Consistent marginals for a spin-½ chain with XX, XZ, ZX and Z terms

Each site n ∈ ℤ has a spin ½, with Pauli matrices Xₙ, Yₙ, Zₙ, and

H = Σₙ [XₙXₙ₊₁ + 2 (XₙZₙ₊₁ + ZₙXₙ₊₁) − 1.5 Zₙ].

Bound the ground-state energy per site, e, by requiring a cluster's density matrix to look translation invariant.

Gaps and percentages come from the printed, rounded numbers, unless stated otherwise.

On sites 1, 2, 3, sharing each term equally among its copies gives

K = (1/2) (X₁X₂ + X₂X₃) + X₁Z₂ + X₂Z₃ + Z₁X₂ + Z₂X₃ − (1/2) (Z₁ + Z₂ + Z₃),

whose translates add up to H. The lowest of the 8 levels of K is −3.7658. So e ≥ −3.766 (bounds are verified and rounded outwards). Averaged over translations, the true state has the same reduced density matrix (marginal) on sites 1, 2 and on 2, 3, and minimizing ⟨K⟩ under that condition raises the bound to −3.558. To see what matters, each row below requires one more operator to have the same mean on all its copies in the cluster. Each was picked for its gain and simplicity, from up to 13 tried at that step.

operator | copies' means in the previous optimal density matrix | e ≥ | part of the full gain so far
Zₙ | 0.79, 0.24, 0.79 | −3.663 | 50%
Xₙ | −0.52, −0.28, −0.52 | −3.558 | 100%

The multipliers of these conditions add terms that cancel between translates. Rounded, they give the certificate

K′ = 0.5 X₁X₂ + 0.5 X₂X₃ + X₁Z₂ + X₂Z₃ + Z₁X₂ + Z₂X₃ + 0.2 Z₁ − 1.9 Z₂ + 0.2 Z₃ − 0.4 X₁ + 0.8 X₂ − 0.4 X₃.

The lowest of the 8 levels of K′ is −3.5603. So e ≥ −3.561. The last row's −3.558 uses the multipliers before rounding, in a separate certificate.

On sites 1…4, equal shares give −3.622, and equal marginals on 1, 2, 3 and on 2, 3, 4 give −3.481.

operator | copies' means in the previous optimal density matrix | e ≥ | part of the full gain so far | lost if only this row is dropped (from unrounded values)
YₙYₙ₊₁ | 0.56, 0.27, 0.56 | −3.583 | 28% | 70%
Zₙ | 0.71, 0.52, 0.52, 0.71 | −3.527 | 67% | 72%
Xₙ | −0.53, −0.35, −0.35, −0.53 | −3.482 | 99% | 32%

Rounded, the multipliers of these conditions give

K″ = 0.35 X₁X₂ + 0.3 X₂X₃ + 0.35 X₃X₄ + 0.65 X₁Z₂ + 0.7 X₂Z₃ + 0.65 X₃Z₄ + 0.65 Z₁X₂ + 0.7 Z₂X₃ + 0.65 Z₃X₄ + 0.05 Z₁ − 0.8 Z₂ − 0.8 Z₃ + 0.05 Z₄ + 0.25 Y₁Y₂ − 0.5 Y₂Y₃ + 0.25 Y₃Y₄ − 0.2 X₁ + 0.2 X₂ + 0.2 X₃ − 0.2 X₄.

The lowest of the 16 levels of K″ is −3.4852. So e ≥ −3.486. The last row's −3.482 uses the multipliers before rounding, and the full −3.481 uses all the conditions, in separate certificates.

Matrix-product states of bond dimension χ give e ≤ −3.372 (χ = 2) and −3.381 (χ = 4 to 32). The best product state found has −2.928, so the correlation energy is about 0.453. The table's three lower bounds impose no condition, equal means for the terms of H, and equal marginals. The gap from the third to −3.381 is given relative to the correlation energy.

cluster | states | no condition | terms of H | marginals | gap | time
1, 2 | 4 | −4.388 | −4.388 | −4.388 | 222% | 0.4 s
1, 2, 3 | 8 | −3.766 | −3.645 | −3.558 | 39% | 0.01 s
1…4 | 16 | −3.622 | −3.481 | −3.481 | 22% | 0.01 s
1…5 | 32 | −3.579 | −3.432 | −3.425 | 9.7% | 0.02 s
1…6 | 64 | −3.523 | −3.408 | −3.407 | 5.7% | 0.1 s
1…7 | 128 | −3.510 | −3.398 | −3.394 | 2.9% | 3 s

Hence −3.394 ≤ e ≤ −3.381. The lower bound comes from the marginals on sites 1…7, by a separate certificate that is not printed. On sites 1…7, operators outside H close 24% of the gap left at −3.398.

uncertified mean | optimum on 3 spins | on 7 | trial state
XₙXₙ₊₁ | −0.189 | −0.107 | −0.080
XₙZₙ₊₁ | −0.624 | −0.589 | −0.585
ZₙXₙ₊₁ | −0.624 | −0.589 | −0.585
Zₙ | 0.582 | 0.620 | 0.642
Xₙ | −0.405 | −0.422 | −0.429

The optimum has entropy under 0.01 bits on sites 1, 2, 3 but 0.60 on 1, 2, a drop that no translation-invariant state can have. On 1…7 the drop is 0.43 bits.

With coefficient g on O = Zₙ, equal marginals within sites 1…6 and freshly optimized trial states with χ ≤ 16 give:

g | e ≥ | e ≤ | product state | gap | ⟨O⟩ at the optimum | in the trial state
−0.375 | −2.907 | −2.840 | −2.583 | 26% | 0.215 | 0.188
−0.75 | −3.022 | −2.959 | −2.650 | 20% | 0.392 | 0.449
−1.5 | −3.407 | −3.381 | −2.928 | 5.7% | 0.609 | 0.642
−2.25 | −3.9075 | −3.8978 | −3.4313 | 2.1% | 0.716 | 0.728
−3 | −4.4698 | −4.4657 | −4.0865 | 1.1% | 0.778 | 0.783